Two fermions and an impurity in a one-dimensional trap

Two identical fermions A of mass 1 and an atom B of mass 6 move on a continuous line, each in a harmonic trap with ħ = ω = 1. Pairs repel by gδ(x − x′), with g(AB) = 10. E is the second level of even parity of the internal motion, without the centre of mass's ½.

Bounds are rounded outwards (lower ones down, upper ones up). Gaps come from the printed numbers.

In mass-scaled coordinates this is a plane oscillator, where a pair of reduced mass μ makes a δ line of strength γ = g√μ: 10√(6/7) = 9.2582 for AB. Each ordering fills a wedge of angle φ, with cos²φ = (1/2) × (6/7)/1² = 3/7 (49.107°) for AAB and cos²φ = (6/7) × (6/7)/6² = 1/49 (81.787°) for ABA. Free levels are 3, 5, 5, 7, 7, 7, 9, 9, …, and hard cores on all three pairs give 1 + 360°/81.787° in ABA, so 5 ≤ E ≤ 5.402.

In the free states with (3, 1) and (1, 3) quanta along and across AA, √π V = 2 × 9.2582 × [[108/343, 108/343], [108/343, 138/343]] ≈ [[5.830, 5.830], [5.830, 7.450]], with eigenvalues 0.754 and 12.526, so first order estimates 5 + 0.754/√π = 5.425, beyond even the hard-core value.

Weinstein weakens each line by letting it act on only n Hermite modes. With G their free resolvent, each negative eigenvalue of 1/γ + G(ε) is a level lifted above ε. One mode for each line lifts this level by less than 0.01.

Rayleigh–Ritz with polynomials in each wedge's polar coordinates gives upper bounds. Gaps are relative to the shift from 5, about 0.261.
n | trial functions | lower | upper | gap | time
1 | hard cores | 5.00 | 5.41 | 157% | 20 ms
2 | hard cores | 5.13 | 5.41 | 107% | 30 ms
4 | 36 | 5.26091 | 5.26115 | 0.092% | 30 ms
8 | 78 | 5.2609886 | 5.2609902 | 0.00061% | 30 ms
16 | 170 | 5.26098999 | 5.26099006 | 2.7×10⁻⁵% | 50 ms
So 5.26098999 ≤ E ≤ 5.26099006.

The same methods enclose the other low levels of this symmetry.
level | free | bounds (lower at n = 8) | all cores hard
lowest | 3 | [4.510220, 4.510228] | 1 + 180°/49.107° ≈ 4.665 in AAB
third | 5 | [6.483039, 6.483084] | 3 + 180°/49.107° ≈ 6.665 in AAB
fourth | 7 | [7.245769, 7.245780] | 3 + 360°/81.787° ≈ 7.402 in ABA
fifth | 7 | [8.144132, 8.144133] | 1 + 360°/49.107° ≈ 8.331 in AAB
sixth | 7 | [8.45863, 8.45883] | 5 + 180°/49.107° ≈ 8.665 in AAB

Scaling all couplings:
g(AB) | lower at n = 16 | upper
1 | 5.0426229 | 5.0426230
5 | 5.1785056 | 5.1785057
20 | 5.3229570 | 5.3229571
100 | 5.3846021 | 5.3846022